A renormalized lower bound for the spin-½ XX chain with a field along z

Each site n ∈ ℤ has a spin Sₙ of length ½ (ħ = 1), and

H = Σₙ [SˣₙSˣₙ₊₁ + SʸₙSʸₙ₊₁ − 0.5 Sᶻₙ].

Bound the ground-state energy per site, e, by consistent marginals that a matrix-product tensor compresses.

Bounds are rounded outwards (lower ones down, upper ones up). Gaps come from the printed numbers.

Turning every second spin by π about z makes the summand −SˣₙSˣₙ₊₁ − SʸₙSʸₙ₊₁ − 0.5 Sᶻₙ, and all below is in that frame. Take the matrix-product state with A(↑) = [[9, −3], [3, 5]] and A(↓) = [[−6, −4], [4, 1]]. On the entries 11, 12, 22 of a symmetric M, its transfer map M → ΣAMAᵀ is [[117, −6, 25], [3, 14, −19], [25, 38, 26]], with leading eigenvalue 123.36. Contracting with the left and right fixed points [[0.800, 0.013], [0.013, 0.200]] and [[0.800, −0.013], [−0.013, 0.200]] (shown rounded) gives ⟨SˣₙSˣₙ₊₁⟩ = 0.1641, ⟨SʸₙSʸₙ₊₁⟩ = 0.1027 and ⟨Sᶻₙ⟩ = 0.1758, so e ≤ −0.3547. Bond dimension χ = 48 gives e ≤ −0.35899. The best product state found has −0.31250, which puts the correlation energy at about 0.04649. Gaps to −0.35899, in brackets below, are fractions of that.

Minimizing the energy over density matrices of a window whose left and right marginals agree gives e ≥ −0.50001 on 2 sites (303%), −0.417 on 3 (125%), −0.379 on 4 (43%), −0.374 on 5 (32%), −0.373 on 6 (30%), −0.3663 on 7 (16%) and −0.3650 on 8 (13%), the last in 12 s.

Beyond six sites, keep only ω = (1⊗W⊗1)ρ(1⊗W⊗1)ᵀ, of side 4χ², where W sends the inner spins to the product of their matrices: ↑↑ → [[72, −42], [42, 16]], ↑↓ → [[−66, −39], [2, −7]], ↓↑ → [[−66, −2], [39, −7]], ↓↓ → [[20, 20], [−20, −15]], and so on. If R and L multiply in one more spin's matrix on the right and on the left, the next length's ω′ ⪰ 0 has tr_right ω′ = (1⊗R)ω(1⊗R)ᵀ and tr_left ω′ = (L⊗1)ω(L⊗1)ᵀ. The state is also averaged over the rotation by π about z, which the six-site ρ must respect. The true state meets all these conditions whatever the tensor, so each entry below is a lower bound on e. A column ends when it stalls, closes the gap or reaches a preset length.

sites | side of ρ | the tensor above | a χ = 3 tensor with energy −0.3575 | a χ = 4 tensor with energy −0.35840
8 | 256 | −0.3652 (13%), 0.1 s | −0.3650 (13%), 0.4 s | −0.3650 (13%), 2 s
12 | 4096 | −0.3632 (9.1%), 0.2 s | −0.3623 (7.1%), 1 s | −0.3622 (6.9%), 12 s
16 | 65536 | −0.3627 (8.0%), 0.3 s | −0.3608 (3.9%), 2 s | −0.3607 (3.7%), 22 s
24 | 2²⁴ | −0.3626 (7.8%), 0.4 s | −0.3603 (2.8%), 3 s | −0.35991 (2.0%), 41 s
32 | 2³² | −0.3626 (7.8%), 0.6 s | −0.3602 (2.6%), 6 s | not run

Compression leaves a gap of 0.00092 at best in this table, 6.5 times smaller than the 0.00601 of eight full sites. A random χ = 2 tensor gives −0.3661 (15%) on 12 sites. Altogether −0.35991 ≤ e ≤ −0.35899. The lower bound comes from the table's entry for 24 sites and χ = 4, and the upper from the state with χ = 48, by separate certificates that are not printed.

uncertified mean, in the turned frame | optimum on 24 sites, χ = 4 | a trial state of large χ
SˣₙSˣₙ₊₁ | 0.1385 | 0.1383
SʸₙSʸₙ₊₁ | 0.1383 | 0.1374
Sᶻₙ | 0.1661 | 0.1667